Exactly solvable pieces for the spin-1/2 Heisenberg model on a bond-depleted triangular lattice, J = (1, 1)

Spins 1/2 sit on an infinite triangular lattice with 1/4 of its bonds removed. Its 2D cell has four sites (A1 to A3, B), and A2(1,0) is A2 shifted by (1,0) cells. Each cell's nine bonds form two symmetry classes:
class 1, J₁ = 1: A1–A2, A1–A2(1,0), A1–A3, A1–A3(0,1), A2–A3, A2–A3(−1,1) (making a connected net)
class 2, J₂ = 1: A1–B(0,1), A2–B, A3–B(1,0) (making three-arm stars)
H = Σ J Sᵢ·Sⱼ counts each bond once, with ħ = 1. Bound the ground-state energy per site, e.

Decimal bounds are rounded outwards (lower ones down, upper ones up). Gaps and percentages come from the printed numbers.

Let cₖ be the mean of ⟨S·S⟩ over class k. The classes have 3/2 and 3/4 bonds per site, so e = (3/2)c₁ + (3/4)c₂. An operator inequality on a small piece, averaged over its symmetry copies, constrains c₁ and c₂ in any state. Minimizing e under such constraints gives a lower bound. A piece's sites are numbered as listed, and a sum of spins shares its letter with its quantum number.

Single bonds allow −3/4 ≤ c₁, c₂ ≤ 1/4, so e ≥ −27/16, with the optimum c = (−3/4, −3/4).

Stars.
(a) On the three-arm star {B, A2, A1(0,−1), A3(−1,0)}, K = S₂+S₃+S₄ and T = S₁+K give S₁·K = (1/2)T(T+1) − (1/2)K(K+1) − 3/8, with minimum −5/4 at (K, T) = (3/2, 1) (next −3/4 at (1/2, 0), then 1/4 at (1/2, 1)). Its three bonds of class 2 give 3c₂ ≥ −5/4, which the last optimum's −9/4 violates.
(b) On the five-arm star {A1, A2, A3, A2(1,0), A3(0,1), B(0,1)}, K = S₂+…+S₆ and T = S₁+K give S₁·K = (1/2)T(T+1) − (1/2)K(K+1) − 3/8, with minimum −7/4 at (K, T) = (5/2, 2) (next −5/4 at (3/2, 1), then −3/4 at (1/2, 0)). Its bonds 1–2, 1–3, 1–4, 1–5 (class 1) and 1–6 (class 2) give 4c₁ + c₂ ≥ −7/4, which the last optimum's −15/4 violates.
By (a) and (b), e = (1/8)(3c₂) + (3/8)(4c₁ + c₂) ≥ −5/32 − 21/32 = −13/16, now at c = (−1/3, −5/12).

Simplices.
(c) On the triangle {A1, A2, A3}, T = S₁+S₂+S₃ gives S₁·S₂ + S₁·S₃ + S₂·S₃ = (1/2)T(T+1) − 9/8, with minimum −3/4 at T = 1/2 (next 3/4 at 3/2). Its three bonds of class 1 give 3c₁ ≥ −3/4, which the last optimum's −1 violates.
By (a) and (c), e = (1/4)(3c₂) + (1/2)(3c₁) ≥ −5/16 − 3/8 = −11/16, now at c = (−1/4, −5/12).

Complete multipartite pieces.
(d) On the square {A1, A2(0,1), A3(0,1), B(0,1)} (opposite corners first), K = S₁+S₂, L = S₃+S₄ and T = K+L give K·L = (1/2)T(T+1) − (1/2)L(L+1) − (1/2)K(K+1), with minimum −2 at (K, L, T) = (1, 1, 0) (next −1 at (1, 1, 1)). Its bonds 1–3, 2–3 (class 1) and 1–4, 2–4 (class 2) give 2c₁ + 2c₂ ≥ −2, which the last optimum's −4/3 satisfies.
They gain nothing, as c = (−1/4, −5/12) still satisfies the one inequality kept for these pieces.

Pieces with weighted inner bonds.
(e) On the 6-site piece {A1, B(0,1), A2, A3, A2(1,0), A3(0,1)}, K = S₃+S₄, L = S₅+S₆, M = S₂+K+L and T = S₁+M give 2S₁·M + S₅·S₆ + S₃·S₄ = T(T+1) − M(M+1) + (1/2)L(L+1) + (1/2)K(K+1) − 9/4, with minimum −3 at (K, L, M, T) = (0, 0, 1/2, 0), (0, 1, 3/2, 1) and (1, 1, 5/2, 2) (next −2 at (0, 1, 1/2, 0) and (1, 1, 3/2, 1)), up to swapping like groups of sites. Its bonds 1–3, 1–4, 1–5, 1–6, 3–4, 5–6 (class 1) and 1–2 (class 2), counted with their weights, give 10c₁ + 2c₂ ≥ −3, which the last optimum's −10/3 violates.
By (a) and (e), e = (3/20)(3c₂) + (3/20)(10c₁ + 2c₂) ≥ −3/16 − 9/20 = −51/80, now at c = (−13/60, −5/12).

Trial states give upper bounds.
Point the spins in a plane, with A1 at 0°, A2 at 120°, A3 at 240°, B at 300°, and turn them by 120° and 240° per cell along the two axes. Then c₁ = (1/4)cos 120° and c₂ = (1/4)cos 180°, so e ≤ −3/8 = −0.375.
Put A3 and B down and A1 and A2 up, reversing with each step along the first axis. Then 4 of 6 and 3 of 3 bonds are antiparallel, so c = (−1/12, −1/4) and e ≤ −5/16 = −0.3125.
On each antiparallel bond, with i up and j down, now apply exp(−2iθ SˣᵢSʸⱼ), and write s = sin θ, u = cos θ. These gates commute, and a partner of spin S shortens a site's mean spin by u^(2S). Summing 2S over a site's partners gives m = 4 (A1, A3) and 3 (A2, B). With g = uᵐ⁻¹, a gated bond's ⟨S·S⟩ is multiplied by gᵢgⱼ + s(gᵢ + gⱼ), and any other's by u^(2S) for each partner that its ends don't share:
  c₁ = −(1/12)u⁶ − (1/12)su² − (1/4)su³
  c₂ = −(1/12)u⁴ − (1/6)u⁵ − (1/3)su² − (1/6)su³
At s = 0.36, c ≈ (−0.1541, −0.3341) and e ≤ −0.4817.
Or isolate the square {A1, B(1,0), A3, A2(1,0)}, repeated in every cell. Rotation-averaged ground states make all other bonds vanish. On {A1, B(1,0), A3, A2(1,0)}, the levels are those of (d). So e ≤ (−2)/4 = −1/2 = −0.5.

Each row keeps the pieces above it, except in the last column. Gaps run from the exact fractions above to the −1/2 of the product of pieces, relative to its magnitude.
pieces added | inequalities kept for these pieces (the strongest for each left side) | e ≥ | gap | e ≥ from these and single bonds
single bonds | 4 | −1.6875 | 238% | −1.6875
stars | 6 | −0.8125 | 63% | −0.8125
simplices | 1 | −0.6875 | 38% | −0.9375
complete multipartite pieces | 1 | −0.6875 | 38% | −1.3125
pieces with weighted inner bonds | 8 | −0.6375 | 28% | −0.7875
The last column also rests on:
  for simplices, e = (3/4)c₂ + (1/2)(3c₁) ≥ −9/16 − 3/8 = −15/16
  for complete multipartite pieces, e = (3/4)c₁ + (3/8)(2c₁ + 2c₂) ≥ −9/16 − 3/4 = −21/16
  for pieces with weighted inner bonds, e = (9/20)c₂ + (3/20)(10c₁ + 2c₂) ≥ −27/80 − 9/20 = −63/80
Of the inequalities kept in all rows together, eleven aren't printed above, as no bound in the table needs them.

So −0.6375 ≤ e ≤ −0.5000. With e ≤ −1/2, the inequalities above force −0.250 ≤ c₁ ≤ −0.125; −0.417 ≤ c₂ ≤ −0.166.

Varying J₂ alone needs no new inequality. The bound is then a broken line:
J₂ | optimal c | e ≥
0 to 2/5 | (−1/4, −1/4) | −3/8 − (3/16)J₂
2/5 to 2 | (−13/60, −5/12) | −13/40 − (5/16)J₂